Proving the ground-state spin of a seven-site cluster with 15 bonds as a site energy varies

The seven sites have one orbital each, and the 15 bonds are 1–2–…–7, 1–4, 1–6, 2–4, 2–5, 2–6, 2–7, 3–6, 4–6 and 4–7. The Hamiltonian is H = −t Σ hᵢⱼ + U Σ nᵢ↑nᵢ↓, where hᵢⱼ = Σσ (c†ᵢσ cⱼσ + h.c.) hops along a bond. Here t = 1 and U = 6, so energies are in units of t.

Let H(λ) be this Hamiltonian with the energy of sites 1, 3 and 5 raised by λ. E(S) is the finite model's lowest energy with nine electrons and total spin S. Which spin is lowest at each point of 2 ≤ λ ≤ 5?

Lower bounds are rounded down, intervals where the spin is proved are rounded inwards, and those that contain a crossing outwards. Percentages come from the printed intervals.

Values on a grid prove nothing in between, but each E is a minimum of functions linear in λ, and so is concave. It therefore lies above the chord through any two lower bounds, between their points, and below the straight line ⟨H(λ)⟩ of any one trial state, whose slope is that state's occupation of the shifted sites. The lower bounds below come from verified Cholesky factorizations (the numbers of multiplets are 490 for S = 1/2 and 224 for S = 3/2; 0.5 s in all), and the lines from the lowest state at each point, rounded upwards.

λ | E(1/2) ≥ | line above E(1/2) | E(3/2) ≥ | line above E(3/2) | other spins ≥
2 | 13.8019 | 7.6047 + 3.0987λ | 13.7225 | 7.4254 + 3.1487λ | 14.2026
3 | 16.8439 | 7.8866 + 2.9859λ | 16.8167 | 7.6998 + 3.039λ | 17.4670
3.5 | 18.3226 | 8.0727 + 2.9286λ | 18.3218 | 7.8884 + 2.981λ | 19.0750
4 | 19.7721 | 8.2956 + 2.8692λ | 19.7970 | 8.121 + 2.9191λ | 20.6700
5 | 22.5788 | 8.8662 + 2.7426λ | 22.6485 | 8.7431 + 2.7812λ | 23.8288

The lines above E(1/2) from λ = 4 and 5 meet at λ ≈ 4.5071, at a height of 21.2274. The nearest rival chord, under E(3/2), is at 21.2430 there and clears both ends too, so S = 1/2 on that whole interval. The points were chosen one at a time, each near the middle of a long stretch that was still open. Using every interval's chords and the lines from its two ends, they decide this much:

point added | proved | share of the range left open
2 and 5 | S = 3/2 on (2, 2.35); S = 1/2 on (4.71, 5) | 79%
4 | S = 3/2 on (2, 2.48); S = 1/2 on (3.86, 5) | 46%
3 | S = 3/2 on (2, 3.24); S = 1/2 on (3.78, 5) | 18%
3.5 | S = 3/2 on (2, 3.508); S = 1/2 on (3.546, 5) | 1.3%

The quartet and the doublet cross somewhere in 3.508 ≤ λ ≤ 3.546. At λ = 3.5 their lines' slopes are 2.981 and 2.9286, so raising λ favours the doublet.